The Neumann gap of an undecomino

· · · A · ·
· · B C D E
· · F · G ·
H I J · K ·

With ∂ψ/∂n = 0 on the boundary of these 11 unit squares, the continuum −∇² has λ₁ = 0. Bound λ₂. Does the Payne–Weinberger bound for convex regions survive?

Bounds are rounded outwards (lower ones down, upper ones up). Widths and ratios come from the printed bounds.

Let m be the mean of ψ on a square. Over adjacent pairs, Σ(m − m′)² ≤ ∫|∇ψ|², and the variance within the squares is at most ∫|∇ψ|²/π². Adding the variances between and within them gives 1/λ₂ ≤ 1/a + 1/π², where a is the gap of the squares' graph Laplacian.

The graph is a tree. Join every pair of squares by its path. By Cauchy–Schwarz, 11/a is at most the largest total length of the paths through one link.

link | smaller side | sizes | each side's summed distances to it | total length
BC | BFHIJ | 5, 6 | 10, 9 | 5×6 + 6×10 + 5×9 = 135
BF | FHIJ | 4, 7 | 6, 15 | 4×7 + 7×6 + 4×15 = 130
CD | DEGK | 4, 7 | 4, 16 | 4×7 + 7×4 + 4×16 = 120
FJ | HIJ | 3, 8 | 3, 22 | 3×8 + 8×3 + 3×22 = 114
IJ | HI | 2, 9 | 1, 30 | 2×9 + 9×1 + 2×30 = 87
DG | GK | 2, 9 | 1, 24 | 2×9 + 9×1 + 2×24 = 75
HI | H | 1, 10 | 0, 39 | 10 + 39 = 49
GK | K | 1, 10 | 0, 33 | 10 + 33 = 43
DE | E | 1, 10 | 0, 26 | 10 + 26 = 36
AC | A | 1, 10 | 0, 23 | 10 + 23 = 33

So a ≥ 11/135 and λ₂ ≥ 0.0808. The Laplacian has the diagonal (1, 2, 3, 3, 1, 2, 2, 1, 2, 2, 1). With 0.108 taken off it, the pivots are 0.892, 1.89, 1.24, 2.09, 0.413, 0.951, 0.653, 0.892, 0.771, −0.785, 0.0012. Only J's is negative, so a > 0.108 and λ₂ ≥ 0.106. From above, try a bilinear ψ with these corner values:

  ·   ·   ·  −6  −5   ·   ·
  ·   ·   2  −3  −7 −12 −14
  ·   ·   5   2 −10 −13 −14
 22  20  14  12 −15 −15   ·
 22  20  17  15 −16 −16   ·

Summed from A to K, ∫|∇ψ|² = (40 + 196 + 454 + 124 + 16 + 580 + 96 + 24 + 144 + 78 + 6)/6 = 293, ∫ψ² = (1006 + 178 + 940 + 4030 + 6328 + 2740 + 6366 + 15888 + 11412 + 7608 + 8652)/36 = 5429/3 and ∫ψ = 3/4. Without its mean, ψ gives λ₂ ≤ 0.162. On triangles of diameter h, Crouzeix–Raviart elements with Liu's correction, and conforming linear ones, give these lower and upper bounds:

h | edges | lower | upper | width/upper | time
1 | 78 | 0.122 | 0.166 | 27% | 8 ms
1/2 | 288 | 0.132 | 0.150 | 12% | 10 ms
1/4 | 1104 | 0.1373 | 0.1441 | 4.7% | 30 ms
1/8 | 4320 | 0.1392 | 0.1420 | 2.0% | 0.2 s (also bounding λ₃ to λ₆)

The farthest corners are 6 apart across and 3 in height. For a convex region, Payne and Weinberger would give λ₂ ≥ π²/45 = 0.219. Here that is false: it is 1.54 times the upper bound 0.1420, and the bilinear trial state already refutes it.